Laser alignment of furan-3-carbaldehyde at 50 GW/cm²

Treat furan-3-carbaldehyde (SMILES O=Cc1ccoc1), with the dihedral C(also bonded to H and O)–C–C–O near 180°, as a rigid rotor with polarizabilities 12.71, 10.15 and 5.8 Å³ along its principal axes of inertia a, b and c (B3LYP/def2-SVPD), in a linearly polarized, nonresonant laser. With no angular momentum about the polarization, a state is a function of the polarization's direction n = (x, y, z) in that frame. In GHz, with L = −i n×∇ on the unit sphere, rounded rotational constants, a coupling of 0.3163 per Å³·GW/cm² and an isotropic shift dropped,

H = 8.25 L_x² + 1.97 L_y² + 1.59 L_z² − 109x² − 69y².

Ignoring nuclear spin, bound the ground level E, the distance δ to the lowest level that is odd under n → −n, and the alignment ⟨x²⟩. All claims are about this model, not about experiment.

Bounds, including derived ones, are rounded outwards (lower ones down, upper ones up). Percentages come from the printed numbers.

Write X = x², Y = y² and Z = z², so that X + Y + Z = 1. Since ‖(iL_x − w·yz)ψ‖² ≥ 0, L_x² ≥ w(Z − Y) − w²YZ for any real w, and cyclically for the other axes. The choices w = (−1.6, 6.5, −4.94) give

8.25 L_x² ≥ −13.2(Z − Y) − 21.12YZ,
1.97 L_y² ≥ 12.805(X − Z) − 83.2325ZX,
1.59 L_z² ≥ −7.8546(Y − X) − 38.801724XY,

so H ≥ U ≈ −88.34X − 63.655Y − 26.005Z − 21.12YZ − 83.233ZX − 38.802XY. A quadratic on a triangle is lowest at a corner, or at a stationary point of an edge or of the inside. The corners give −88.340, −63.655 and −26.005, and the stationary points −89.652 at (0.874, 0, 0.126), −89.624 at (0.818, 0.182, 0) and −89.716 at (0.84, 0.088, 0.072). Hence E ≥ −89.72, where the potential alone gives −109.

The table shows what each square is worth, with the other w's optimized again. If the w's add to zero, U is the local energy of the exponential of a quadratic form, as in Barta's method. Slack is the distance to the best upper bound below, −88.102908953, relative to the zero-point energy 20.9.

choice | bound | slack
all three free | −89.72 | 7.7%
sum zero: (−1.58, 6.5, −4.92) | −89.72 | 7.7%
without 8.25 L_x² | −90.15 | 9.8%
without 1.97 L_y² | −98.7 | 51%
without 1.59 L_z² | −94.22 | 29%

Here the third free parameter gains almost nothing over Barta's form.

From above, |x|⁵ has ⟨x²⟩ = 11/13 and energy 3.56·25/9 − 109·11/13 − 69/13, so E ≤ −87.64, too high by 2.2% of the zero-point energy. To converge, keep the spherical harmonics of one parity up to degree J (Ritz's upper bound), and among the rest replace the potential by −109. That lowers H and leaves only degree J + 2 coupled, while higher degrees lie above 1.59(J + 4)(J + 5) − 109.

J (even, odd) | E | odd level | δ | time
0, 1 | [−110, −59] | [−103, −75] | [−44, 35] | 10 ms
2, 3 | [−95, −83] | [−89.9, −86.6] | [−7, 9] | 10 ms
4, 5 | [−88.40, −87.73] | [−88.14, −88.01] | [−0.41, 0.39] | 20 ms
6, 7 | [−88.108, −88.090] | [−88.0943, −88.0921] | [−0.005, 0.016] | 20 ms
8, 9 | [−88.10296, −88.10273] | [−88.093722, −88.093702] | [0.00900, 0.00926] | 30 ms
10, 11 | [−88.1029092, −88.1029076] | [−88.09371862, −88.09371851] | [0.0091889, 0.0091907] | 40 ms
12, 13 | [−88.102908963, −88.102908953] | [−88.093718607, −88.093718603] | [0.00919034, 0.00919036] | 70 ms

This passes the three squares at J = 4. Without the laser δ would be 3.56, so it is now 0.0026 of that. E is concave in the coefficient 109 of −x², with slope −⟨x²⟩. It is at least −87.2661 at 108 and −88.9411 at 110, and at most −88.1029 midway. So (−87.2661 + 88.1029)/1 ≤ ⟨x²⟩ ≤ (−88.1029 + 88.9411)/1, and the a axis of furan-3-carbaldehyde has 0.8368 ≤ ⟨x²⟩ ≤ 0.8382. The last Ritz state has means (0.838, 0.091, 0.071) for (X, Y, Z), uncertified.

Gaps and ratios use the printed bounds unless stated. Intermediate decimals and uncertified values are each rounded from full precision.